Second-order bounds on the kinetic energy of 4-fluoroaniline

4-Fluoroaniline, C₆H₆FN, is the planar ring C(NH₂)–CH–CH–C(F)–CH–CH, numbered 1 to 6 in that order, with N7 on C1 and F8 on C4. The ring atoms lie on a circle in the yz plane, with z pointing from its centre to C1 and numbers increasing from +z towards +y, and outside bonds are radial (120° angles within substituents). Its bonds, and their symmetric copies, are C1–C2 = 1.41, C2–C3 = 1.40, C3–C4 = 1.39, C1–N7 = 1.38, C4–F8 = 1.35, N–H = 1.01 and C–H = 1.09 Å. Ĥ is the Coulomb Hamiltonian of 10 π electrons (48 more are frozen) in 8 orbitals: π₁² π₂² π₃² π₄² π₅² of Hartree–Fock (RHF) in cc-pVDZ, and the 3 virtual π combinations closest to the STO-3G space. Its rounded integrals define a finite-basis problem, not the continuum one. Energies are in Eh, with totals counted from E(RHF) = −384.607 Eh. The Fock levels are π₁ −0.674 (85% on F8), π₂ −0.534, π₃ −0.443 (41% on N7), π₄ −0.345 (26% each on C2 and C6), π₅ −0.283 (24% on C4), π₆ 0.229 (26% each on C3 and C5), π₇ 0.255 (34% on C1) and π₈ 0.464 (20% on C1). Percentages are uncertified weights of orbitals on atoms and, below, of vectors in excitations i → a of the RHF determinant (only the largest are listed).

ψ is the lowest of 616 ¹A₁ states (in C₂v), and A is the kinetic energy, ½Σp² over the 10 active electrons (in Eh). Operators are projected on these states. Enclose ⟨A⟩ in ψ with a width quadratic in the error of the trial states φ: the normalized Møller–Plesset wavefunctions through a given order. A sharp floor under the second level may be used. Bounds are rounded outwards. Widths are taken from the printed bounds; other table entries, intermediate steps and diagnostics use unrounded values.

As exceptions, shares of the width and ratios quoted in the text come from the printed numbers. The bound s on the sine of φ's angle to ψ is rounded up.

The one-electron matrix of A has the rounded eigenvalues 0.896, 1.036, 1.084, 1.527, 2.004, 2.079, 2.435, 3.421. Filling the unrounded ones from either end with 5 pairs gives A₋ = 13.09 ≤ A ≤ A₊ = 22.94. The second ¹A₁ level (72% π₅ → π₇), rounded down, is β = 0.278. A verified Cholesky factorization of Ĥ − β plus a rank-one term proves that only ψ lies below it (this step needs the whole matrix, and is not timed below). Let E and a be the means in φ, r = (Ĥ − E)φ, σ = ‖r‖ and f = (A − a)φ. By Temple and Eckart, the sine of φ's angle to ψ is at most s = σ/√(σ² + (β − E)²).

For x ⊥ φ, subtracting [Ĥ, |x⟩⟨φ| − |φ⟩⟨x|] from A leaves ⟨A⟩ unchanged since ψ is an eigenstate (the hypervirial theorem). In φ, the mean becomes a′ = a − 2⟨r, x⟩ and the spread ρ = ‖f − Kx‖, where K is Ĥ − E projected off φ. Splitting ψ along and across φ then puts ⟨A⟩ between a′ ∓ 2sρ + s²(A∓ − a′ ∓ 2σ‖x‖), and solving Kx ≈ f removes the term linear in s.

Order 4 has E = −0.0654 and σ = 0.01739, so s = 0.01739/√(0.01739² + 0.3434²) ≈ 0.0506. It has a = 15.7726, ‖f‖ = 0.9874 and ⟨r, f⟩ = −0.00721. On f, K has mean 0.70383 and root mean square 0.74220, so the best multiple is x = (0.70383/0.74220²) f = 1.28 f, with ρ = 0.9874×√(1 − (0.70383/0.74220)²) ≈ 0.313. With x minimizing ρ among m vectors f, Kf, …:
m | ms | ρ | ‖x‖ | a′ | 2sρ | lower | upper
0 | – | 0.987 | 0 | 15.7726 | 0.0999 | 15.66 | 15.90
1 | 4 | 0.313 | 1.26 | 15.7910 | 0.0317 | 15.752 | 15.842
2 | 13 | 0.144 | 1.47 | 15.7957 | 0.0146 | 15.774 | 15.829
4 | 22 | 0.0320 | 1.57 | 15.7977 | 0.00324 | 15.787 | 15.820
8 | 34 | 0.00410 | 1.58 | 15.7982 | 0.000415 | 15.790 | 15.817
16 | 47 | 5.41×10⁻⁵ | 1.58 | 15.7981 | 5.47×10⁻⁶ | 15.791 | 15.817

At m = 8 the bounds are 15.7982 − 0.000415 − 0.00256×(2.708 + 0.055) and 15.7982 + 0.000415 + 0.00256×(7.142 + 0.055). The two terms in ρ are then 3.1% of the width, against 83% at m = 0. The last x is 25% π₁ → π₇, 20% π₃ → π₇ and 7.2% π₄ π₅ → π₆ π₇, and its largest contributions to a′ − a are 0.0043 (π₄ π₅ → π₆ π₇), 0.0027 (π₄² → π₆²) and 0.0018 (π₅² → π₇²).

Diagonalization gives 15.79964, from which these errors are counted. Each row uses the first m within 15% of its best width, and the last column divides its width by 0.194, the distance from RHF's 15.606 to the uncertified true 15.800 (A₋ or A₊ marks a bound no better than that):
φ | dimension | σ | s | error of a | of the last a′ | width at m = 0 | m used | lower | upper | relative width
RHF | 1 | 0.228 | 0.635 | −0.19 | −0.20 | 6.1 | 1 | 13.9 | 19.2 | 27
order 1 | 76 | 0.0975 | 0.284 | −0.13 | −0.049 | 1.9 | 4 | 15.49 | 16.38 | 4.6
order 2 | 471 | 0.0536 | 0.156 | −0.081 | −0.016 | 0.83 | 4 | 15.70 | 15.98 | 1.4
order 3 | 616 | 0.0307 | 0.0894 | −0.048 | −0.0049 | 0.44 | 4 | 15.765 | 15.858 | 0.48
order 4 | 616 | 0.0174 | 0.0506 | −0.027 | −0.0015 | 0.24 | 8 | 15.790 | 15.817 | 0.14
order 6 | 616 | 0.00520 | 0.0152 | −0.0072 | −0.00011 | 0.064 | 8 | 15.7987 | 15.8013 | 0.013
order 8 | 616 | 0.00136 | 0.00397 | −0.0014 | −5.8×10⁻⁶ | 0.017 | 16 | 15.79959 | 15.79975 | 0.00082

From order 1 to order 8, s falls 72-fold, the plain width 110-fold and the corrected one 5600-fold. The RHF value, 15.606338, is first excluded by order 2, and order 8 proves that correlation in this space raises ⟨A⟩ by 0.19325 to 0.19342 Eh. Of the uncertified shift, 0.194, changes of occupation (chiefly π₄ −0.074, π₅ −0.064, π₆ +0.079, π₇ +0.072 and π₈ +0.031) supply 0.167. The other 0.027 is off-diagonal, A_pq times the density matrix, with its largest terms from π₁–π₃ (2×0.561×0.00692 ≈ 0.0078), π₂–π₅ (2×0.271×0.0127 ≈ 0.0069) and π₁–π₅ (2×0.466×0.00707 ≈ 0.0066).